Ising model on the checkerboard lattice, with J₁, J₂, J₂′, J₃, J₄ and J₅

The infinite checkerboard lattice consists of the integer points (x, y) with x + y odd, with metric R² = x² + y². Only symmetries that also keep the grid of points with x and y both even count. Each site has a spin σ = ±1, and H = Σ J σᵢσⱼ, counting each pair once, with couplings labelled by symmetry class.

class | R² | example | pairs per site
1 | 2 | (1,0) to (0,1) | 2
2 | 4 | (−1,0) to (1,0) | 1
2′ | 4 | (0,1) to (2,1) | 1
3 | 8 | (−1,0) to (1,2) | 2
4 | 10 | (3,0) to (0,1) | 4
5 | 16 | (−3,0) to (1,0) | 1

Bound the ground-state energy per site, E₀, for (J₁, J₂, J₂′, J₃, J₄, J₅) = (3, −2, 1, 1, −1, 1), (−6, 1, −2, 3, 2, −1), (−3, 1, −1, 1, −1, −1) and (−6, 2, 6, 1, 6, −6).

With spatial averages C = ⟨σᵢσⱼ⟩, the energy per site is E = 2J₁C₁ + J₂C₂ + J₂′C₂′ + 2J₃C₃ + 4J₄C₄ + J₅C₅. An inequality that holds in every state of a small cluster can be averaged over all the cluster's symmetry images. That makes it a linear constraint on these moments in any configuration, periodic or not. Below, a, b, c, … are the values on a cluster's sites, in order, and brackets give the classes of their pairs. Each step adds a constraint that the last optimum violates, and minimizes E again. The steps were picked from a wider search, with the final certificate known.

For (3, −2, 1, 1, −1, 1), E = 6C₁ − 2C₂ + C₂′ + 2C₃ − 4C₄ + C₅. Term by term, E ≥ −16 at the moments (C₁, C₂, C₂′, C₃, C₄, C₅) = (−1, 1, −1, −1, 1, −1).
On the triangle a (0,−1), b (3,0), c (1,2) [bc in class 3; ab, ac in 4], ⟨(b+c−a)²⟩ = 3 + 2C₃ − 4C₄ ≥ 1, as the sum is odd, so L₁ = 1 + C₃ − 2C₄ ≥ 0. It was −2 at the last optimum; now linear programming gives E ≥ −12 at (−1, 1, −1, −1, 0, −1).
On the straight row a (−1,0), b (1,0), c (3,0) [ab, bc in 2; ac in 5], (a−b+c)² ≥ 1 gives L₂ = 1 − 2C₂ + C₅ ≥ 0. It was −2; now E ≥ −10 at (−1, 1, −1, −1, 0, 1).
On (0,−1), (1,0), (2,1) [ab, bc in 1; ac in 3], (a+b+c)² ≥ 1 gives L₃ = 1 + 2C₁ + C₃ ≥ 0. It was −2, but (−1, 1, −1, 1, 1, 1) still reaches −10.
On (−2,−1), (1,0), (0,1) [bc in 1; ac in 3; ab in 4], (b+c−a)² ≥ 1 gives L₄ = 1 + C₁ − C₃ − C₄ ≥ 0. It was −2; now E ≥ −7 at (−1/2, 1, −1, 0, 1/2, 1).
On (1,0), (−2,1), (1,2) [ac in 2′; ab, bc in 4], (a−b+c)² ≥ 1 gives L₅ = 1 + C₂′ − 2C₄ ≥ 0. It was −1; now E ≥ −6 at (−1/2, 1, 0, 0, 1/2, 1).
The certificate is E + 6 = (1/2)L₁ + L₂ + (5/2)L₃ + L₄ + L₅, in which no term is negative. From above, a search of periodic cells suggests σ = −1 only where 3x + y ≡ 1, 3 mod 8 (8-site cell). Per cell 12 of 16, 4 of 8, 4 of 8, 8 of 16, 8 of 32 and 8 of 8 pairs are antiparallel, and the moments are (−1/2, 0, 0, 0, 1/2, −1), so E₀ = −6.
Relative to the ordering energy (a uniformly random configuration’s energy minus this one’s), 6, the gap went 167%, 100%, 67%, 67%, 17%, 0, and dropping one constraint reopens it to 11% (L₁), 33% (L₂), 67% (L₃), 33% (L₄) or 17% (L₅). The simpler choice of σ = −1 only where x ≡ 1 mod 2 (2-site cell) has moments (−1, 1, 1, 1, −1, 1), so the certificate's nonzero terms are L₁ = 4 and L₅ = 4, and it lies (1/2)·4 + 4 = 6 above the lower bound.

For (−6, 1, −2, 3, 2, −1), E = −12C₁ + C₂ − 2C₂′ + 6C₃ + 8C₄ − C₅. With L₁ to L₅, E ≥ −30 at (1, −1, 1, −1, −1, 1).
On the sites of L₃, (a−b+c)² ≥ 1 gives L₆ = 1 − 2C₁ + C₃ ≥ 0. It was −2; now E ≥ −18 at (1, −1, 1, 1, −1, 1).
On (1,0), (−2,1), (0,1) [ac in 1; bc in 2′; ab in 4], (a+b−c)² ≥ 1 gives L₇ = 1 − C₁ − C₂′ + C₄ ≥ 0. It was −2; now E ≥ −16 at (0, −1, 0, −1, −1, 1).
On the sites of L₁, (a+b+c)² ≥ 1 gives L₈ = 1 + C₃ + 2C₄ ≥ 0. It was −2; now E ≥ −14 at (1, −1, −1, 1, −1, 1).
On (−1,0), (1,0), (0,1) [ac, bc in 1; ab in 2], (a+b−c)² ≥ 1 gives L₉ = 1 − 2C₁ + C₂ ≥ 0. It was −2; now E ≥ −12 at (1, 1, −1, 1, −1, 1).
On (−3,0), (1,0), (0,1) [bc in 1; ac in 4; ab in 5], (a−b+c)² ≥ 1 gives L₁₀ = 1 − C₁ + C₄ − C₅ ≥ 0. It was −2; now E ≥ −10 at (2/3, 1/3, −1/3, 1/3, −2/3, −1/3).
The certificate is E + 10 = (7/2)L₆ + 2L₇ + (5/2)L₈ + L₉ + L₁₀. Take σ = −1 only at (1,0), (0,1), (2,1), (1,2), with periods (4,0), (0,4) (8-site 2×2 cell). Per cell 8 of 16, 8 of 8, 0 of 8, 16 of 16, 16 of 32 and 0 of 8 pairs are antiparallel, and the moments are (0, −1, 1, −1, 0, 1), so E₀ = −10.
Relative to the ordering energy, 10, the gap went 200%, 80%, 60%, 40%, 20%, 0, and dropping one constraint reopens it to 56% (L₆), 27% (L₇), 50% (L₈), 20% (L₉) or 20% (L₁₀). The simpler choice of σ = −1 only where y ≡ 0, 1, 5 mod 6 (6-site cell) has moments (1/3, 1/3, 1/3, −1/3, −1/3, 1/3), so the certificate's nonzero term is L₉ = 2/3, and it lies 2/3 above the lower bound.

For (−3, 1, −1, 1, −1, −1), E = −6C₁ + C₂ − C₂′ + 2C₃ − 4C₄ − C₅. With L₁ to L₁₀, E ≥ −9 at (1, 1, 1, 1, 1, 1).
The certificate is E + 9 = 2L₁ + L₉ + 4(1 − C₁) + (1 − C₂′) + (1 − C₅). Take σ = +1 everywhere. Per cell 0 of 4, 0 of 2, 0 of 2, 0 of 4, 0 of 8 and 0 of 2 pairs are antiparallel, which matches the optimum, so E₀ = −9.
Relative to the ordering energy, 9, dropping one constraint reopens the gap to 22% (L₉). Dropping just L₁ costs nothing. For general couplings the multipliers are −2J₄ on L₁, 2J₃ + 2J₄ on L₆, J₂ on L₉, −2J₁ − 2J₂ − 4J₃ − 4J₄ on (1 − C₁), −J₂′ on (1 − C₂′) and −J₅ on (1 − C₅). Varying J₂′ alone, the proof holds for J₂′ ≤ 0.

For (−6, 2, 6, 1, 6, −6), E = −12C₁ + 2C₂ + 6C₂′ + 2C₃ + 24C₄ − 6C₅. With L₁ to L₁₀, E ≥ −156/5 at (3/5, 1/5, −1, 1, −1, −3/5).
On the sites of L₅, (a+b+c)² ≥ 1 gives L₁₁ = 1 + C₂′ + 2C₄ ≥ 0. It was −2; now E ≥ −18 at (1/2, 0, 0, 0, −1/2, 0).
On a (0,−1), b (−1,0), c (3,0), d (2,1), e (1,2) [ab, cd, de in 1; ad, be, ce in 3; ac, ae, bd in 4; bc in 5], ⟨(a−b+c−d+e)²⟩ = 5 − 6C₁ − 2C₃ + 6C₄ − 2C₅ ≥ 1, so L₁₂ = 2 − 3C₁ − C₃ + 3C₄ − C₅ ≥ 0. It was −1; now E ≥ −52/3 at (1/3, −1/3, −1/3, −1/3, −1/3, 1/3).
On a (−1,−2), b (3,−2), c (0,−1), d (2,−1), e (−1,0), f (1,0), g (3,0), k (0,1), l (2,1), m (−1,2), o (3,2), add these lines, whose means follow the arrows:
  −2(ac + bd + cf + df + fk + fl + km + lo) → −16C₁
  ae + bg + em + go → 4C₂′
  4(cl + dk) → 8C₃
  3(ad + bc + ko + lm) + 2(ak + bl + cm + do) + cg + de + el + gk → 24C₄
  −2(ab + mo) → −4C₅
Over 2¹¹ states the least sum is −16, so L₁₃ = 4 − 4C₁ + C₂′ + 2C₃ + 6C₄ − C₅ ≥ 0. It was −2/3; now E ≥ −120/7 at (1/7, −5/7, −1/7, −1/7, −3/7, 3/7).
On a (−2,−1), b (0,−1), c (2,−1), d (−3,0), e (−1,0), f (1,0), g (3,0), k (0,1), l (−3,2), m (−1,2), o (1,2), p (3,2), r (−2,3), s (0,3), t (2,3), add:
  −(ad + ae + cf + cg + lr + mr + ot + pt) − 2(ek + fk + km + ko) − 3(be + bf + ms + os) → −28C₁
  2(bk + ef + ks + mo) → 8C₂
  2(ab + bc + rs + st) → 8C₂′
  ak + ck + kr + kt → 4C₃
  3(bm + bo + es + fs) + 2(al + am + co + cp + dk + dr + er + ft + gk + gt + kl + kp) + af + bd + bg + ce + ls + mt + or + ps → 44C₄
  −2(ar + ct + df + eg + lo + mp) − 4bs → −16C₅
Over 2¹⁵ states the least sum is −28, so L₁₄ = 7 − 7C₁ + 2C₂ + 2C₂′ + C₃ + 11C₄ − 4C₅ ≥ 0. It was −16/7; now E ≥ −104/7 at (3/7, 3/7, −5/7, −1/7, −1/7, 3/7).
On a (0,−1), b (−1,0), c (1,0), d (3,0), e (2,1), f (0,3), g (2,3), add:
  −(ab + ac + ce + de) → −4C₁
  −eg → −C₂
  fg → C₂′
  ad + be + bf + cf + cg + dg → 6C₄
  −(af + bd) → −2C₅
Over 2⁷ states the least sum is −4, so L₁₅ = 4 − 4C₁ − C₂ + C₂′ + 6C₄ − 2C₅ ≥ 0. It was −4/7; now E ≥ −44/3 at (4/9, 1/9, −5/9, −1/9, −2/9, 1/9).
The certificate is E + 44/3 = (17/6)L₁₁ + (1/6)L₁₂ + (1/2)L₁₃ + (7/6)L₁₄ + (1/3)L₁₅. Take σ = +1 only at (0,−1), (−1,0), (1,0), (0,1), (4,1), (−1,2), (3,2), (4,3), with periods (6,0), (0,6) (18-site 3×3 cell). Per cell 12 of 36, 8 of 18, 12 of 18, 20 of 36, 48 of 72 and 8 of 18 pairs are antiparallel, and the moments are (1/3, 1/9, −1/3, −1/9, −1/3, 1/9), so E₀ = −44/3.
Relative to the ordering energy, 44/3, the gap went 113%, 23%, 18%, 17%, 1.3%, 0, and dropping one constraint reopens it to 33% (L₁₁), 0.86% (L₁₂), 1.5% (L₁₃), 17% (L₁₄) or 1.3% (L₁₅). The simpler choice of σ = −1 only where 2x − y ≡ 0, 1, 4, 7, 8 mod 10 (10-site √5×√5 cell) has moments (1/5, −1/5, −1/5, −1/5, −2/5, −1/5), so the certificate's nonzero terms are L₁₂ = 3/5, L₁₃ = 2/5, L₁₄ = 1 and L₁₅ = 6/5, and it lies (1/6)·(3/5) + (1/2)·(2/5) + (7/6)·1 + (1/3)·(6/5) = 28/15 above the lower bound.

The searches whose results were kept took 2 s.